Choosing N-representability conditions beyond P, Q and G: 6 electrons in 6 orbitals of vinyl chloride with its C2–Cl bond stretched to 2.05 Å

Vinyl chloride (C₂H₃Cl, SMILES C=CCl, with its heavy atoms numbered from the left), with its C2–Cl bond stretched from 1.72 to 2.05 Å. Bond lengths in Å: C1–C2 1.32; C2–H6 1.08. We keep 6 electrons in 6 delocalized RHF/cc-pVDZ orbitals, named by their main parts, and freeze the other 26. Filled in the mean field: 1 = σ(C2–H6) + σ(C2–Cl), 2 = σ(C2–H6) − σ(C2–Cl), 3 = π(C1–C2). Empty: 4 = σ*(C2–Cl), 5 = π*(C1–C2), 6 = σ*(C2–H6).

H = Σ h_pq E_pq + ½ Σ (pq|rs)(E_pq E_rs − δ_qr E_ps), where E_pq = a_p†a_q + b_p†b_q, and a and b annihilate up and down electrons. Our bounds are for this finite model, defined by these rounded integrals, with h_pq = h_qp, (pq|rs) = (qp|rs) = (rs|pq) and all others zero. Repulsion integrals under 15 were replaced by their mean field. All energies are in millihartree.
h11 = −2878, h22 = −2426, h33 = −2240, h44 = −2172, h55 = −1979, h66 = −1931, h12 = −103, h14 = −234, h16 = −225, h24 = 341, h26 = −142, h35 = 364, h46 = −7
(11|11) = 612, (11|22) = 427, (11|33) = 371, (11|44) = 454, (11|55) = 392, (11|66) = 581, (22|22) = 465, (22|33) = 316, (22|44) = 455, (22|55) = 324, (22|66) = 392, (33|33) = 460, (33|44) = 358, (33|55) = 467, (33|66) = 380, (44|44) = 517, (44|55) = 376, (44|66) = 417, (55|55) = 501, (55|66) = 395, (66|66) = 637
(12|12) = 103, (13|13) = 22, (14|14) = 63, (15|15) = 32, (16|16) = 106, (24|24) = 108, (26|26) = 51, (35|35) = 136, (45|45) = 20, (46|46) = 34, (56|56) = 16
(11|12) = 89, (11|14) = 58, (11|16) = 40, (11|24) = −91, (11|35) = −119, (11|46) = 35, (22|12) = −37, (22|14) = 19, (22|16) = 33, (22|26) = 21, (22|35) = −76, (33|12) = 26, (33|14) = 43, (33|16) = 59, (33|24) = −80, (33|26) = 51, (33|46) = −23, (44|12) = −39, (44|14) = 69, (44|16) = 72, (44|24) = −41, (44|26) = 44, (44|35) = −100, (44|46) = −16, (55|12) = 26, (55|14) = 54, (55|16) = 68, (55|24) = −84, (55|26) = 53, (55|46) = −19, (66|12) = 122, (66|14) = 31, (66|24) = −116, (66|35) = −109, (66|46) = 28
(12|16) = −19, (12|24) = −51, (12|46) = 21, (13|15) = −26, (13|56) = −15, (14|16) = 40, (14|24) = −44, (14|26) = 21, (14|35) = −31, (15|45) = 17, (15|56) = 18, (16|26) = 63, (16|35) = −33, (16|46) = −22, (24|26) = −22, (24|35) = 30, (26|35) = −16, (26|46) = −31, (34|45) = −15

How cheaply can we bound the energy E of the lowest singlet to within 0.7? The variational 2-RDM (two-electron reduced density matrix) lower bound, or bootstrap, is a semidefinite program. Its unknowns are the one- and two-body moments (expectation values), and it minimizes ⟨H⟩ under conditions that the true state meets. The moments that it finds, the minimizer, need not be those of any state. They can be taken real, and averaged over spin rotations and the changes of orbitals' signs that leave H unchanged. We start with the sum rules ⟨N⟩ = 6, ⟨E_pq N⟩ = 6⟨E_pq⟩ and ⟨S²⟩ = 0, and with ⟨O†O⟩ ≥ 0 for every O that removes two electrons (the P condition), adds two (Q) or moves one (G). At each step we try further conditions, going on to larger ones, up to a limit, if none gains much. We shortlist them by their results, and from that list keep the cheapest that meets the target, or else the cheapest that gains at least two thirds as much as the best.

For orbital 1, say, α1 = a1†a1, β1 = b1†b1, α1′ = 1 − α1, n1 = E11, m1 = 2 − n1, S1 is its spin, and z1, s1 and d1 project on zero, single and double occupation. A configuration lists the number of electrons in each orbital. The upper bound comes from a trial state, here the lowest singlet eigenvector, at −9411.49. Its main configurations, with their weights rounded down, are 222000 93.6%, 220020 3.3%, 202200 1.1%, 112200 0.30%, 022002 0.27%, 112002 0.26%. Numbers are computed in floating point unless they are called proved. Proved bounds are rounded outwards. Unproved energies and gains can be off by 1 in their last digit, as we round them so that they add up. Working uses the printed numbers, an expectation value given without working uses the unrounded moments, and a 0 may be a small number rounded.

Step 1. P, Q and G give −9416.25, which leaves a gap of 4.76. We show a few of the moments, rounded, in units of 10⁻⁴. We mostly pick ones that differ a lot from the trial state's, or that a test below depends on.
moment | meaning | trial state | minimizer
d5 | π*(C1–C2) doubly occupied | 344 | 383
m3n4 | holes in π(C1–C2) times electrons in σ*(C2–Cl) | 59 | 335
m3n5 | holes in π(C1–C2) times electrons in π*(C1–C2) | 1405 | 1533
n4n5 | electrons in σ*(C2–Cl) times electrons in π*(C1–C2) | 59 | 388
S3·S5 | spin correlation of π(C1–C2) and π*(C1–C2) | −29 | −21
E51² | a pair from orbital 1 to π*(C1–C2) | −310 | −1044
E61E62 | electrons from orbital 1 to σ*(C2–H6) and from orbital 2 to σ*(C2–H6) | −736 | −953
Against the trial state, the minimizer changes the terms of H that move no electrons by +7.1. Among the others, it saves most on moving two electrons from orbitals 1 and 2 to σ*(C2–H6) (−2.7), then a pair from orbital 1 to π*(C1–C2) (−2.3), then two electrons from orbital 1 and π(C1–C2) to π*(C1–C2) and σ*(C2–H6) (−1.3).
With K = n4 + n5 + n6 electrons excited, ⟨K(K − 1)⟩/⟨K⟩ would be 1 for double excitations alone. It is 1.08 in the trial state and 1.96 in the minimizer, whose excitations come in larger bunches.

Erdahl's T1 condition is ⟨O†O + OO†⟩ ≥ 0 for any sum O of products of three annihilators. The three-body terms cancel. T2 is like T1, but for products of a creator followed by two annihilators. The negative eigenvalues of the whole T1 matrix, over spin orbitals, add up to −2079 in those units, with most weight on products of the orbitals 135 (7%), 145 (7%), 156 (7%) and 234 (6%). Those of T2 add up to −9856, led by 5†35 (3%), 3†14 (3%), 1†35 (3%) and 4†35 (3%).

To find the numbered tests, we scan thousands of simple inequalities at the minimizer, and pick a few that it breaks, favouring short ones with a large estimated gain.

(1) The spin of π(C1–C2) can couple to π*(C1–C2) only while that holds one electron, and S3·S5 is −¾ in a singlet and ¼ in a triplet. So S3·S5 ≥ −¾ s5.
⟨¾ s5 + S3·S5⟩ = ¾(21) + (−21) = −5.25, which is impossible. The trial state gives 0.4.

(2) An odd number of electrons in π(C1–C2), σ*(C2–Cl) and π*(C1–C2) leaves a net spin. With Y = m3 + n4 − n5 − 1 and T = S3 − S4 + S5, Y + 2Tz is odd, so its square is at least 1, and averaging over rotations gives 3Y² + 4T² ≥ 3.
⟨Y²⟩ = ⟨1 − m3 − n4 + 3 n5 + 2 z3 + 2 d4 + 2 d5 + 2 m3n4 − 2 m3n5 − 2 n4n5⟩ = 10000 − 783 − 426 + 3(788) + 2(370) + 2(191) + 2(383) + 2(335) − 2(1533) − 2(388) = 9871
⟨T²⟩ = ⟨¾ s3 + ¾ s4 + ¾ s5 − 2 S3·S4 + 2 S3·S5 − 2 S4·S5⟩ = ¾(43) + ¾(43) + ¾(21) − 2(−5) + 2(−21) − 2(6) ≈ 36
⟨3Y² + 4T² − 3⟩ = 3(9871) + 4(36) − 30000 = −243, which is impossible. The trial state gives 74. Mixing in 243/317 ≈ 77% of the trial state would repair it, so alone it can close at most that much of the gap.

T2′ extends T2 by letting each of its two squares add its own single annihilators, on any of the same orbitals, to O. Braces limit O to some orbitals. Three sets in braces give the orbitals for each of O's three factors. Doublet or quartet limits O to that spin. We can ask that a few orbitals have a positive reduced density matrix, with only the electron numbers and spins that the other orbitals can complete. Its higher moments are new unknowns, shared with any other condition on those orbitals. The Brillouin conditions are ⟨[H, E_pq]⟩ = 0, which holds in any eigenstate.
A condition's cost is its number of Lagrange multipliers: one for an equation or inequality, and r(r + 1)/2 for each spin block with r rows, which makes 2034 for P, Q and G. Its least eigenvalue is that of its matrix at the current minimizer, in the moments' units, with a row for each distinct product of operators. Its gain is the rise in the bound when we add it and solve again. A density matrix has a row for each allowed state. Higher moments are chosen to make the least eigenvalue as large as possible, even where kept conditions share them.
To search for good orbitals for a type of condition, we estimate the gains of many choices, solve with up to three of the most promising, and list the best. Other candidates may just take the orbitals of a numbered test. In all we solve with 18 conditions, and list 10.
condition | cost | least eigenvalue | gain
(2) alone | 1 | – | 0.07
(1) alone | 1 | – | 0.02
Brillouin conditions | 15 | – | 0.00
density matrix of {3,5} | 15 | −1.0 | 0.04
T2 on {4,5,6}†{5}{1,3} | 99 | −23 | 0.33
density matrix of {3,4,5} | 105 | −2.6 | 0.46
doublet T2 on {1,2,4,6}†{3,5}{3,5} | 136 | −70 | 1.10
quartet T2 on {1,3,4,5} | 300 | −46 | 0.86
T2′ on {1,2,4,6}†{3}{3,5} | 310 | −67 | 0.83
T1 on {1,3}{3,4,5}{3,5,6} | 345 | −57 | 1.00
Nothing comes from the Brillouin conditions, since P, Q and G are the same in any orbitals, so that no rotation of the minimizer can lower its energy. We keep doublet T2 on {1,2,4,6}†{3,5}{3,5}, and the gap falls to 3.66.

Step 2.
moment | meaning | trial state | minimizer
d5 | π*(C1–C2) doubly occupied | 344 | 367
m2m3 | holes in orbital 2 times holes in π(C1–C2) | 44 | 181
m3n5 | holes in π(C1–C2) times electrons in π*(C1–C2) | 1405 | 1471
n4n6 | electrons in σ*(C2–Cl) times electrons in σ*(C2–H6) | 27 | 173
E61E62 | electrons from orbital 1 to σ*(C2–H6) and from orbital 2 to σ*(C2–H6) | −736 | −960
⟨K(K − 1)⟩/⟨K⟩ is 1.57, against 1.08 in the trial state.

The negative eigenvalues of T1 add up to −1208, led by 246 (7%), 135 (6%), 145 (6%) and 345 (6%). Those of T2 add up to −5401, led by 5†35 (3%), 1†35 (3%), 4†26 (3%) and 3†24 (3%).

(3) This tests the amplitude for moving a pair from orbital 1 to π(C1–C2) with the T1 operators u = a3b3a5, v = a1b1a5 and w = a2b2a5, writing (u,v) for ⟨u†v + vu†⟩.
(u,u) = ⟨α3β3α5 + α3′β3′α5′⟩ = ⟨½ n5 + z3 − ½ m3n5⟩ = ½(770) + 350 − ½(1471) = −0.5, which is already impossible
(v,v) = ⟨α1β1α5 + α1′β1′α5′⟩ = ⟨½ n5 + z1 − ½ m1n5⟩ = ½(770) + 93 − ½(153) = 401.5
(w,w) = ⟨α2β2α5 + α2′β2′α5′⟩ = ⟨½ n5 + z2 − ½ m2n5⟩ = ½(770) + 145 − ½(153) = 453.5
(u,v) = ⟨a3†b3†b1a1⟩ = ⟨½ E31²⟩ = ½(125) = 62.5
(u,w) = ⟨a3†b3†b2a2⟩ = ⟨½ E32²⟩ = ½(−108) = −54
(v,w) = ⟨a2†b2†b1a1⟩ = ⟨½ E21²⟩ = ½(93) = 46.5
For O = 8u − v + w, (O,O) = 64(−0.5) + 401.5 + 453.5 − 16(62.5) + 16(−54) − 2(46.5) = −1134, which is impossible. The trial state gives 351.

(4) W = 3 S3·S5 − S4·S5 vanishes unless π*(C1–C2) has an unpaired electron. If only orbital 3 has one too, W ≥ −9/4, and if only 4 has, W ≥ −¼. If both have, W is ½ in the quartet and −½ ± ½√13 in the doublets. So, rounding down, W ≥ −(19/8) s5.
⟨(19/8) s5 + 3 S3·S5 − S4·S5⟩ = (19/8)(35) + 3(−34) − 6 ≈ −24.9, which is impossible. The trial state gives 6.1.

We solve with 17 conditions, and list 11.
condition | cost | least eigenvalue | gain
Brillouin conditions | 15 | – | 0.00
T1 on {5}{1,2,3}{1,2,3} | 51 | −19 | 0.18
T2′ on {2,3,5}†{3}{5} | 84 | −7.0 | 0.15
T1 on {1,2}{2,4}{2,4,6} | 101 | −19 | 0.62
density matrix of {3,4,5} | 105 | −1.1 | 0.28
(4) for every choice of orbitals | 120 | – | 0.08
quartet T1 | 210 | −17 | 0.28
T1 on {1,2,3,5} | 220 | −24 | 0.36
quartet T2 on {1,2,3,6}†{1,4,6}{2,4,6} | 300 | −19 | 0.86
doublet T2 on {3,5}†{4,6}{1,2,4,6} | 300 | −29 | 0.33
T1 on {1,3}{3,4,5}{3,5,6} | 345 | −20 | 0.25
We keep T1 on {1,2}{2,4}{2,4,6}, and the gap falls to 3.04.

Step 3.
moment | meaning | trial state | minimizer
d5 | π*(C1–C2) doubly occupied | 344 | 370
m3n4 | holes in π(C1–C2) times electrons in σ*(C2–Cl) | 59 | 184
m3n6 | holes in π(C1–C2) times electrons in σ*(C2–H6) | 26 | 141
E51² | a pair from orbital 1 to π*(C1–C2) | −310 | −869
E31E65 | electrons from orbital 1 to π(C1–C2) and from π*(C1–C2) to σ*(C2–H6) | 117 | 253
⟨K(K − 1)⟩/⟨K⟩ is 1.50, against 1.08 in the trial state.

The negative eigenvalues of T1 add up to −1038, led by 345 (8%), 156 (7%), 135 (6%) and 335 (6%). Those of T2 add up to −4633, led by 5†35 (4%), 1†35 (4%), 5†16 (3%) and 3†16 (3%).

(5) This tests the amplitude for moving two electrons from orbital 1 and π*(C1–C2) to π(C1–C2) and σ*(C2–H6) with the T2 operators u = b5†a3a5, v = b3†a3a5, w = b5†a2a6 and x = b6†a1a5.
(u,u) = ⟨α3α5β5′ + α3′α5′β5⟩ = ⟨½ n5 − d5 + ⅔ S3·S5⟩ = −4, which is already impossible
(v,v) = ⟨α3β3′α5 + α3′β3α5′⟩ = ⟨½ m3 − z3 + ⅔ S3·S5⟩ = 11
(w,w) = ⟨α2β5′α6 + α2′β5α6′⟩ = ⟨½ n6 + ¼ m2n5 − ¼ m2n6 − ¼ n5n6 + ⅓ S2·S5 + ⅓ S2·S6 + ⅓ S5·S6⟩ = 58
(x,x) = ⟨α1α5β6′ + α1′α5′β6⟩ = ⟨½ n5 − ¼ m1n5 + ¼ m1n6 − ¼ n5n6 + ⅓ S1·S5 + ⅓ S1·S6 + ⅓ S5·S6⟩ = 381
(u,v) = ⟨b5†b3α3′ − b5†b3α5⟩ = ⟨−½ E53n5 + ½ E53m3⟩ = 5
(u,w) = ⟨a2†a6†a5a3⟩ = ⟨⅙ E23E65 − ⅙ E63E25⟩ = −15
(u,x) = ⟨−a3†b6†b5a1⟩ = ⟨−⅓ E31E65 − ⅙ E61E35⟩ = −47
(v,w) = 0
(v,x) = ⟨−a3†b6†b3a1⟩ = ⟨⅙ E61m3 − ⅓ E63E31⟩ = −2
(w,x) = 0
For O = 12u − 2v + 2w + x, (O,O) = 144(−4) + 4(11) + 4(58) + 381 − 48(5) + 48(−15) + 24(−47) − 8(0) − 4(−2) + 4(0) = −1999, which is impossible. The trial state gives 462. So alone it can close at most 1999/2461 ≈ 81% of the gap.

(6) W = 3 S3·S5 + S5·S6 vanishes unless π*(C1–C2) has an unpaired electron. If only orbital 3 has one too, W ≥ −9/4, and if only 6 has, W ≥ −¾. If both have, W is 1 in the quartet and −1 ± ½√7 in the doublets. So, rounding down, W ≥ −(19/8) s5.
⟨(19/8) s5 + 3 S3·S5 + S5·S6⟩ = (19/8)(30) + 3(−28) + (−8) = −20.75, which is impossible. The trial state gives 4.2.

We solve with 25 conditions, and list 12.
condition | cost | least eigenvalue | gain
(5) alone | 1 | – | 0.24
(5) with any coefficients | 10 | −14 | 0.29
T2′ on {3,5}†{3}{5} | 39 | −5.8 | 0.11
T1 on {5}{1,2}{4,6} | 46 | −11 | 0.15
quartet T1 on {1,2,3,5,6} | 55 | −14 | 0.10
(6) for every choice of orbitals | 120 | – | 0.07
quartet T2 on {1,2,3,5}†{1,5,6}{3,5,6} | 300 | −24 | 0.56
doublet T2 on {1,2,4,5,6}†{5}{3,5,6} | 325 | −21 | 0.07
quartet T2 on {1,2,5,6}†{1,3,5,6}{2,3,5,6} | 820 | −27 | 0.76
T1 on {1,2,4,5,6} | 875 | −22 | 0.91
T2′ on {1,3,5,6}†{3,5}{1,3,5} | 898 | −24 | 0.58
T1 on {3,5}{1,2,3}{1,2,4,5,6} | 925 | −33 | 0.91
We keep quartet T2 on {1,2,5,6}†{1,3,5,6}{2,3,5,6}, and the gap falls to 2.28.

Step 4.
moment | meaning | trial state | minimizer
z3 | π(C1–C2) empty | 342 | 362
m2n5 | holes in orbital 2 times electrons in π*(C1–C2) | 45 | 149
m3n4 | holes in π(C1–C2) times electrons in σ*(C2–Cl) | 59 | 180
m3n5 | holes in π(C1–C2) times electrons in π*(C1–C2) | 1405 | 1466
E51E43 | electrons from orbital 1 to π*(C1–C2) and from π(C1–C2) to σ*(C2–Cl) | −341 | −575
Against the trial state, the minimizer changes the terms of H that move no electrons by +3.85. Among the others, it saves most on moving two electrons from orbital 1 and π(C1–C2) to σ*(C2–Cl) and π*(C1–C2) (−1.23), then a pair from orbital 1 to π*(C1–C2) (−1.10), then two electrons from orbital 1 and π(C1–C2) to π*(C1–C2) and σ*(C2–H6) (−0.93).
⟨K(K − 1)⟩/⟨K⟩ is 1.40, against 1.08 in the trial state.

The negative eigenvalues of T1 add up to −621, led by 234 (11%), 156 (11%), 135 (6%) and 146 (6%). Those of T2 add up to −2584, led by 3†16 (5%), 1†35 (4%), 5†35 (4%) and 5†24 (4%).

(7) This tests the amplitude for moving an electron from π(C1–C2) to π*(C1–C2) with the T2 operators u = b3†a3a5, v = b5†a3a5, w = b4†a3a4 and x = b4†a4a5.
(u,u) = ⟨α3β3′α5 + α3′β3α5′⟩ = ⟨½ m3 − z3 + ⅔ S3·S5⟩ = 3
(v,v) = ⟨α3α5β5′ + α3′α5′β5⟩ = ⟨½ n5 − d5 + ⅔ S3·S5⟩ = 2
(w,w) = ⟨α3α4β4′ + α3′α4′β4⟩ = ⟨½ n4 − d4 + ⅔ S3·S4⟩ = 26
(x,x) = ⟨α4β4′α5 + α4′β4α5′⟩ = ⟨½ n4 − d4 + ⅔ S4·S5⟩ = 30
(u,v) = ⟨b5†b3α3′ − b5†b3α5⟩ = ⟨−½ E53n5 + ½ E53m3⟩ = 8
(u,w) = ⟨−a5†b4†b3a4⟩ = ⟨−⅙ E53n4 − ⅓ E43E54⟩ = −10
(u,x) = ⟨−a3†b4†b3a4⟩ = ⟨⅔ S3·S4⟩ = −3
(v,w) = ⟨−a4†b5†b4a5⟩ = ⟨⅔ S4·S5⟩ = 1
(v,x) = ⟨−a4†b5†b4a3⟩ = ⟨−⅙ E53n4 − ⅓ E43E54⟩ = −10
(w,x) = ⟨−a5†a3α4 + a5†a3β4⟩ = ⟨⅙ E53n4 + ⅓ E43E54⟩ = 10
For O = 4u − 4v + w − x, (O,O) = 16(3) + 16(2) + 26 + 30 − 32(8) + 8(−10) − 8(−3) − 8(1) + 8(−10) − 2(10) = −284, which is impossible. The trial state gives 60.

(8) This tests the amplitude for moving a pair from orbital 1 to π*(C1–C2) with the T1 operators u = a3a5b5, v = a3b3a5, w = a3a4b4 and x = a1b1a3.
(u,u) = ⟨α3α5β5 + α3′α5′β5′⟩ = ⟨½ m3 + d5 − ½ m3n5⟩ = 12
(v,v) = ⟨α3β3α5 + α3′β3′α5′⟩ = ⟨½ n5 + z3 − ½ m3n5⟩ = 11
(w,w) = ⟨α3α4β4 + α3′α4′β4′⟩ = ⟨½ m3 + d4 − ½ m3n4⟩ = 479
(x,x) = ⟨α1β1α3 + α1′β1′α3′⟩ = ⟨1 − m1 − ½ m3 + z1 + ½ m1m3⟩ = 9510
(u,v) = ⟨b5†b3α3′ − b5†b3α5⟩ = ⟨−½ E53n5 + ½ E53m3⟩ = 8
(u,w) = ⟨a5†b5†b4a4⟩ = ⟨½ E54²⟩ = −42
(u,x) = ⟨a5†b5†b1a1⟩ = ⟨½ E51²⟩ = −327
(v,w) = ⟨−a4†b4†b3a5⟩ = ⟨−½ E43E45⟩ = −8
(v,x) = ⟨−a5†b3†b1a1⟩ = ⟨−½ E31E51⟩ = −4
(w,x) = ⟨a4†b4†b1a1⟩ = ⟨½ E41²⟩ = −464
For O = 20u − 6v + 2w + x, (O,O) = 400(12) + 36(11) + 4(479) + 9510 − 240(8) + 80(−42) + 40(−327) − 24(−8) − 12(−4) + 4(−464) = −3354, which is impossible. The trial state gives 4512.

We solve with 35 conditions, and list 12. From a long list like this one we also drop some at random, but never the best of all.
condition | cost | least eigenvalue | gain
density matrix of {3,4,5} | 105 | −0.56 | 0.13
T1 on {1,3}{1,4,5}{3,4,5} | 181 | −15 | 0.16
quartet T1 | 210 | −12 | 0.09
T2 on {3,4,5} | 423 | −8.2 | 0.12
T1 on {1,3,4}{1,4,5,6}{3,4,5,6} | 796 | −21 | 0.32
doublet T2 on {1,2,4,5,6}†{5}{1,2,3,4} | 820 | −11 | 0.14
density matrix of {1,3,4,5} | 860 | −0.76 | 0.57
T1 on {1,2,4,5,6} | 875 | −12 | 0.60
density matrices of {1,2,3,5} and {1,3,5,6} | 1720 | −0.54 | 0.55
doublet T2 on {1,3,4,5,6}†{3,5}{1,2,3,5} | 1830 | −14 | 0.24
T2 on {1,2,3,4,5,6}†{5}{1,2,3,4,5,6} | 2676 | −19 | 0.61
all of T1 | 2695 | −30 | 1.29
We keep all of T1, and the gap falls to 0.99.

Step 5. The unit is now 10⁻⁵.
moment | meaning | trial state | minimizer
d5 | π*(C1–C2) doubly occupied | 3440 | 3514
z3 | π(C1–C2) empty | 3416 | 3519
m3n4 | holes in π(C1–C2) times electrons in σ*(C2–Cl) | 594 | 976
n4n6 | electrons in σ*(C2–Cl) times electrons in σ*(C2–H6) | 274 | 617
E41E53 | electrons from orbital 1 to σ*(C2–Cl) and from π(C1–C2) to π*(C1–C2) | 7025 | 7841

The negative eigenvalues of T2 add up to −3375, led by 5†35 (11%), 3†35 (6%), 6†16 (4%) and 5†55 (3%).

(9) This tests the amplitude for moving an electron from π(C1–C2) to π*(C1–C2) with the T2 operators u = b3†a3a5, v = b5†a3a5 and w = b1†a1a3.
(u,u) = ⟨α3β3′α5 + α3′β3α5′⟩ = ⟨½ m3 − z3 + ⅔ S3·S5⟩ = ½(7454) − 3519 + ⅔(−293) ≈ 12.7
(v,v) = ⟨α3α5β5′ + α3′α5′β5⟩ = ⟨½ n5 − d5 + ⅔ S3·S5⟩ = ½(7440) − 3514 + ⅔(−293) ≈ 10.7
(w,w) = ⟨α1β1′α3 + α1′β1α3′⟩ = ⟨½ m1 − z1 + ⅔ S1·S3⟩ = ½(2212) − 688 + ⅔(−13) ≈ 409
(u,v) = ⟨b5†b3α3′ − b5†b3α5⟩ = ⟨−½ E53n5 + ½ E53m3⟩ = −½(−168) + ½(−128) = 20
(u,w) = ⟨a5†b1†b3a1⟩ = ⟨−⅙ E53m1 + ⅓ E51E13⟩ = −⅙(31) + ⅓(82) ≈ 22.2
(v,w) = ⟨a1†b5†b1a5⟩ = ⟨−⅔ S1·S5⟩ = −⅔(31) ≈ −20.7
For O = 8u − 8v − w, (O,O) = 64(12.7) + 64(10.7) + 409 − 128(20) − 16(22.2) + 16(−20.7) ≈ −1340, which is impossible. The trial state gives 492.

We solve with 13 conditions, and list 8.
condition | cost | least eigenvalue | gain
(9) for every choice of orbitals | 120 | – | 0.01
T2 on {1,3,5} | 423 | −11 | 0.01
density matrix of {1,2,4,6} | 860 | −3.4 | 0.38
T2 on {1,3,5,6}†{1,3}{1,5,6} | 1200 | −16 | 0.03
T2′ on {1,3,5}†{3,5}{1,4,5,6} | 1771 | −18 | 0.03
T2 on {1,2,3,4,5,6}†{5}{1,2,3,4,5,6} | 2676 | −71 | 0.16
quartet T2 on {1,2,4,5,6}†{1,3,4,5,6}{2,3,4,5,6} | 2850 | −54 | 0.24
T2 on {1,2,3,5,6}†{1,2,5}{1,2,3,4,5,6} | 11010 | −63 | 0.37
We keep the density matrix of {1,2,4,6}, and the gap falls to 0.61.

These five additions cost 4612, and meet the target. Leaving out each addition in turn would lose 0.00, 0.00, 0.02, 0.53 and 0.38. So quartet T2 on {1,2,5,6}†{1,3,5,6}{2,3,5,6}, the costliest that the target can spare, could now be dropped, which would save 820 and leave a gap of 0.63. For comparison, P, Q and G would leave 1.01 with all of T1 at a cost of 2695, or 0.11 with all of T2′ at a cost of 30201.

For the conditions that we kept, the Lagrange multipliers write H as a constant plus terms with nonnegative expectation values (a sum-of-squares certificate, too long to print). Rounding them and the trial state, checking in exact arithmetic and rounding the result outwards proves −9412.10 ≤ E ≤ −9411.48.
Evaluating the certificate in the trial state shows where the remaining gap is, rounded so as to add up: 0.02 in Q, 0.42 in G, 0.01 in quartet T2 on {1,2,5,6}†{1,3,5,6}{2,3,5,6}, 0.10 in all of T1 and 0.06 in the density matrix of {1,2,4,6}. The other conditions have under 0.01 each.